A biaxial molecular magnet of spin 12 in a field along its medium axis: bounds from sums of squares

A giant spin has the anisotropy D S_z² + E′(S_x² − S_y²), with D = −1 and E′ = −0.2, so that z is its easy axis and y its hard one. The Zeeman field is (20, 0, 0). On the 25 states of S = 12, with [S_x, S_y] = iS_z,
H = −0.2 S_x² + 0.2 S_y² − S_z² − 20 S_x.
Bound the lowest eigenvalue E.

Bounds are rounded outwards (lower ones down, upper ones up). Gaps and percentages come from the printed numbers, unless stated otherwise.

A coherent state along the unit vector n has ⟨S_x²⟩ = 138 n_x² + 6, so ⟨H⟩ = −27.6 n_x² + 27.6 n_y² − 138 n_z² − 240 n_x − 6. At n = (1, 0, 0), E ≤ −273.60. At the unrounded minimum the curvatures of ⟨H⟩/S are 1.600 and 29.20, so harmonic fluctuations would lower its −273.600 by (√29.20 − √1.600)²/4, to −277.882 (uncertified). With m the projection on the unrounded best n, the states m = 11 and 10 lie 15.4 and 31.2 above m = 12, and |⟨12|H|10⟩| ≈ 9.97. Mixing m ≥ 10 gives E ≤ −276.512, m ≥ 8 gives E ≤ −277.220, m ≥ 4 gives E ≤ −277.396 and m ≥ −4 gives E ≤ −277.399.

Berezin–Lieb. H is an integral over coherent-state projectors, which resolve the identity, of a function found by S_x → 13 n_x and S_x² → 13·13.5 n_x² − 6.5. So E is at least that function's minimum on the sphere. The function is −35.1 n_x² + 35.1 n_y² − 175.5 n_z² − 260 n_x + 6.5. Adding 175.5 (n² − 1) and completing squares, E ≥ 6.5 − 175.5 − 130²/140.4 ≥ −289.38.

Real squares. Adding 1 times the Casimir S_x² + S_y² + S_z² = 156 gives H + 156 = 0.8 S_x² + 1.2 S_y² − 20 S_x. Completing each square, E ≥ −156 − 10²/0.8 ≥ −281.00. Equality would need the sharp values S_x = 12.5 and S_y = 0, against ΔS_y ΔS_z ≥ |⟨S_x⟩|/2 = 6.25.

Complex squares are positive too, and bring in the commutators:
A = 0.867 S_x − 9.855, A†A = 0.751689 S_x² − 17.08857 S_x + 97.121025,
B = 0.067 S_z − 0.29 iS_y, B†B = 0.0841 S_y² + 0.004489 S_z² − 0.01943 S_x.
With 1.067 times the Casimir,
H + 166.452 = 0.867 S_x² + 1.267 S_y² + 0.067 S_z² − 20 S_x = A†A/0.867 + B†B/0.067 + r S_y² − 9.855²/0.867,
where r = 1.267 − 0.29²/0.067 ≈ 0.012 > 0. So E ≥ −166.452 − 9.855²/0.867 ≥ −278.48.

Diagonalization gives E ≤ −277.39927, which is about 3.80 below the best coherent state's −273.600. Gaps are shares of that 3.80. The ground state's unrounded moments give ⟨A†A/0.867⟩ ≈ 0.76, ⟨B†B/0.067⟩ ≈ 0.29 and ⟨r S_y²⟩ ≈ 0.024. The harmonic estimate is too low by 13%. The best sums of squares of polynomials of degree d in the spin give these bounds, beside the (uncertified) moments of their dual solutions. Each row has its own certificate, which isn't printed, so d = 1 can beat the rounded squares above.
d | operators | E ≥ | gap | ⟨S_x²⟩ | ⟨S_y²⟩ | ⟨S_z²⟩ | ⟨S_x⟩ | time
1 | 4 | −278.45562 | 28% | 129.68 | 1.30 | 25.03 | 11.39 | 20 ms
2 | 9 | −277.40040 | 0.030% | 136.67 | 2.00 | 17.34 | 11.66 | 60 ms
3 | 16 | −277.39928 | 0.00026% | 136.69 | 2.00 | 17.32 | 11.66 | 0.2 s
exact | – | −277.39928 | – | 136.69 | 2.00 | 17.32 | 11.66 | –

For other spins, with the linear terms multiplied by S/12, the energy, that scale and each method's gap are below. The row S = 12 uses the figures above, and the others unrounded ones.
S | E ≤ | scale | Berezin–Lieb | real squares | d = 1 | d = 2
3 | −18.64 | 0.646 | 665% | 181% | 82% | ≤0.01%
6 | −71.22 | 1.63 | 427% | 125% | 46% | 0.022%
12 | −277.39 | 3.80 | 315% | 95% | 28% | 0.030%
24 | −1093.26 | 8.47 | 259% | 77% | 17% | 0.027%
48 | −4338.25 | 18.3 | 232% | 66% | 10% | 0.019%